Driven two-mode Jaynes–Cummings model with a Stark term and a cross-Kerr term: fifth level of a sector

A doublet (σz = ±1, σ₊ = σ₋† = |↑⟩⟨↓|) couples to untruncated oscillators a and b. In units of a's quantum,
H = a†a + 1.5b†b + σz + 0.1σz a†a + 0.05a†a b†b + 0.1(abσ₊ + a†b†σ₋) + (σ₊ + σ₋).
Enclose the fifth-lowest eigenvalue E among the states that H connects to |0,0,↓⟩ (no quanta in a, none in b).

Bounds are rounded outwards (lower ones down, upper ones up). Gaps come from the printed numbers.

abσ₊ annihilates |0,0,↓⟩, and σ₊ and a†b†σ₋ alternately generate |0,0,↓⟩, |0,0,↑⟩, |1,1,↓⟩, |1,1,↑⟩, |2,2,↓⟩, …. In this chain d(n) = ⟨n|H|n⟩ and β(n) = ⟨n−1|H|n⟩², counting sites from 0.
|j,j,↓⟩: d(2j) = j + 1.5j − 1 − 0.1j + 0.05j² = 0.05j² + 2.4j − 1, β(2j) = 0.01j².
|j,j,↑⟩: d(2j+1) = j + 1.5j + 1 + 0.1j + 0.05j² = 0.05j² + 2.6j + 1, β(2j+1) = 1.
Thus d = −1, 1, 1.45, 3.65, 4, 6.4, 6.65, 9.25, … and β = 0, 1, 0.01, 1, 0.04, 1, 0.09, 1, ….

For any weight q > 0, a link can lower the energy by at most qψ(n)² + (β/q)ψ(n−1)², by a completed square. So H ≥ diag R, with R(n) = d(n) − q(n) − β(n+1)/q(n+1) and q(0) = 0. For the tail, q(2j) = 0.625j and q(2j+1) = 2 give
R(2j) = 0.05j² + 2.4j − 1 − 0.625j − 0.5 = 0.05j² + 1.775j − 1.5,
R(2j+1) = 0.05j² + 2.6j + 1 − 2 − 0.016(j+1) = 0.05j² + 2.584j − 1.016.
Beyond site 7, R(n) ≥ R(8) = 6.4 ≥ x = 4.1, so there the pivots of H − x, eliminated inwards by p(n) = d(n) − x − β(n+1)/p(n+1), are at least q(n). From q(8) = 2.5, rounding down:
p(7): 5.15 − 0.16/2.5 → 5.086
p(6): 2.55 − 1/5.086 → 2.353
p(5): 2.3 − 0.09/2.353 → 2.261
p(4): −0.1 − 1/2.261 → −0.543
p(3): −0.45 + 0.04/0.543 → −0.377
p(2): −2.65 + 1/0.377 → 0.002
p(1): −3.1 − 0.01/0.002 → −8.1
p(0): −5.1 + 1/8.1 → −4.977
With four negative pivots, Sylvester's law of inertia allows at most four levels below x, so E ≥ 4.1.

Cutting the chain after site 7 can only raise each level (Ritz). At x = 4.102, rounding up:
p(7): 5.148 → 5.148
p(6): 2.548 − 1/5.148 → 2.354
p(5): 2.298 − 0.09/2.354 → 2.26
p(4): −0.102 − 1/2.26 → −0.544
p(3): −0.452 + 0.04/0.544 → −0.378
p(2): −2.652 + 1/0.378 → −0.006
p(1): −3.102 + 0.01/0.006 → −1.435
p(0): −5.102 + 1/1.435 → −4.405
Five are negative, so E < 4.102.

Likewise, with more digits and enough sites to converge, for levels 1 to 6:
level | uncoupled | lower | upper
1 | −1 | −1.4148 | −1.4147
2 | 1 | 1.0420 | 1.0421
3 | 1.45 | 1.4337 | 1.4338
4 | 3.65 | 3.5702 | 3.5703
5 | 4 | 4.1012 | 4.1013
6 | 6.4 | 6.1849 | 6.1850
Levels 2 and 3 stay at least 0.391 apart.

Levels 4 to 6 have the mean spacing D ≈ 1.31. Each row is a separate certificate, whose pivots keep more digits than the worked ones.
last site kept | lower (pivots) | upper (chain cut there) | gap/D | time
4 | 4.09 | 4.21 | 0.092 | 2 ms
5 | 4.10105 | 4.10203 | 7.5e-4 | 3 ms
6 | 4.10113 | 4.10131 | 1.4e-4 | 3 ms
7 | 4.10124998 | 4.10125080 | 6.3e-7 | 3 ms
8 | 4.101250378 | 4.101250419 | 3.1e-8 | 4 ms

The uncertified eigenvector's largest weights are 77% on |1,1,↑⟩, 11% on |1,1,↓⟩ and 10% on |2,2,↓⟩, with ⟨a†a⟩ ≈ 1.12, ⟨b†b⟩ ≈ 1.12 and ⟨σz⟩ ≈ 0.573.